Certifying the spin gap of a C₁₂H₁₂ non-Kekulé diradical with one square in the Hubbard model

The molecule is C₁₂H₁₂, with the SMILES [CH2]C=C1C(=C)C(C=CC=C)=C1[CH2]. Its 12 carbons, numbered in that order, have one π orbital each, and the 12 bonds are 1–2–3–4–5, 6–7–8–9–10, 11–12, 3–11, 4–6 and 6–11. The Hamiltonian is H = −t Σ hᵢⱼ + U Σ nᵢ↑nᵢ↓, where hᵢⱼ = Σσ (c†ᵢσ cⱼσ + h.c.) hops along a bond. Here t = 1 and U = 2, so energies are in units of t.

For 12 π electrons in this finite lattice model, E(S) is the lowest energy with total spin S. Which spin lies lowest, and by how much?

Bounds are rounded outwards (lower ones down, upper ones up). Gaps and ratios come from the rounded numbers.

The Hückel levels are ±2.455, ±1.676, ±1.249, ±1, ±0.779 and 0 (twice), so 12 free electrons leave an open shell, with two in the two orbitals at 0. That level is spanned by |1⟩ − |3⟩ + |6⟩ − |8⟩ + |10⟩ and |1⟩ − |3⟩ + |5⟩ + |12⟩. Atoms 1, 3, 5, 6, 8, 10 and 12 form one sublattice, against five in the other, so Lieb's theorem gives S = 1, but not the size of the gap. The table has the first four of the seven possible spins.

S | multiplets | free electrons | E(S) ≤ (Lanczos vector)
0 | 226,512 | −14.32 | −9.400
1 | 382,239 | −14.32 | −9.560
2 | 196,625 | −12.76 | −8.482
3 | 44,044 | −10.76 | −7.206

The trial states suggest Δ = E(0) − E(1) ≈ 0.160, but a positive lower bound on Δ needs a lower bound on E(0) above −9.560. We minimize ⟨H⟩ over moments for which ⟨A†B⟩ is a positive semidefinite matrix, and verify the dual solution in interval arithmetic. The sector enters as ⟨A†Z⟩ = 0 for Z = Σnᵢ − 12 and the total Sᶻ − S and S⁺, which annihilate a multiplet's top state. Moments are averaged over particle–hole conjugation and the symmetry (4↔11, 5↔12). Rung 0 draws A and B from 1, cᵢσ, nᵢ, nᵢ↑nᵢ↓, cᵢ↑cᵢ↓ and the spins Sᵢ, and each later rung adds a family, all together with adjoints, spin-rotated images and i ↔ j.

rung | added | moments | seconds | E(0) ≥ | E(1) ≥ | Δ ≥ | Δ ≤
0 | – | 227 and 402 | 0.3 | −14.316 | −14.316 | −4.756 | 4.916
1 | nᵢ↓cᵢ↑ on the 12 atoms | 296 and 544 | 0.4 | −10.286 | −10.002 | −0.726 | 0.602
2 | Sᶻᵢcⱼ↑ + S⁻ᵢcⱼ↓ on the 12 bonds | 524 and 1032 | 1.8 | −9.849 | −9.739 | −0.289 | 0.339
3 | Sᶻᵢcₖ↑ + S⁻ᵢcₖ↓ on the 14 pairs i, k two bonds apart | 944 and 1921 | 7.4 | −9.751 | −9.681 | −0.191 | 0.281
4 | nᵢcⱼ↑ on the 12 bonds | 1414 and 2920 | 18 | −9.733 | −9.661 | −0.173 | 0.261
5 | c†ⱼ↓cᵢ↑cᵢ↓ on the 12 bonds | 2006 and 4160 | 44 | −9.686 | −9.625 | −0.126 | 0.225

No rung proves Δ > 0: the last leaves 0.286 between the bounds on E(0), which is 1.8 times the expected gap. The differences of each rung's two lower bounds, −0.284, −0.110, −0.070, −0.072 and −0.061 from rung 1 on, are only estimates, and rungs 1, 2, 3, 4 and 5 have the sign opposite to the trial states'.

Fixing Sᶻ = 0 alone could never prove this order, since the triplet has such a component too. At rung 3 the bound with no condition on the spin is −9.766, against −9.751 for S = 0.

Some uncertified moments at rung 5, beside the symmetry-averaged trial states', are:

moment | S = 0, optimum | S = 0, trial | S = 1, optimum | S = 1, trial
⟨Sᶻ₁⟩ | 0.000 | 0.000 | 0.200 | 0.202
⟨Sᶻ₂⟩ | 0.000 | 0.000 | −0.056 | −0.068
⟨Sᶻ₃⟩ | 0.000 | 0.000 | 0.188 | 0.204
⟨Sᶻ₄⟩ | 0.000 | 0.000 | −0.056 | −0.067
⟨Sᶻ₅⟩ | 0.000 | 0.000 | 0.202 | 0.210
⟨Sᶻ₆⟩ | 0.000 | 0.000 | 0.157 | 0.175
⟨Sᶻ₇⟩ | 0.000 | 0.000 | −0.053 | −0.072
⟨Sᶻ₈⟩ | 0.000 | 0.000 | 0.155 | 0.167
⟨h₁₂⟩ | 1.442 | 1.470 | 1.446 | 1.474
⟨h₂₃⟩ | 1.056 | 1.022 | 1.041 | 1.026
⟨h₃₄⟩ | 0.816 | 0.828 | 0.800 | 0.795
⟨h₄₅⟩ | 1.374 | 1.490 | 1.392 | 1.413
⟨h₄₆⟩ | 0.781 | 0.618 | 0.772 | 0.758
⟨h₆₇⟩ | 1.196 | 1.409 | 1.166 | 1.166
⟨h₇₈⟩ | 1.218 | 0.986 | 1.233 | 1.253
⟨h₈₉⟩ | 1.047 | 1.151 | 1.025 | 0.999
electrons per orbital at −1.000 | 1.900 | 1.905 | 1.894 | 1.899
electrons per orbital at −0.779 | 1.875 | 1.848 | 1.851 | 1.879
electrons per orbital at 0.000 | 1.000 | 1.000 | 1.000 | 1.000
electrons per orbital at 0.779 | 0.125 | 0.152 | 0.149 | 0.121

For other values of U the first rungs give these lower bounds on Δ.

U | E(1) ≤ | E(0) ≤ | difference | rung 1 | rung 2 | rung 3
1 | −11.697 | −11.595 | 0.102 | −0.371 | −0.146 | −0.098
4 | −6.597 | −6.421 | 0.176 | −1.171 | −0.448 | −0.275
8 | −3.809 | −3.684 | 0.125 | −1.223 | −0.412 | −0.207
16 | −1.997 | −1.925 | 0.072 | −0.841 | −0.247 | −0.093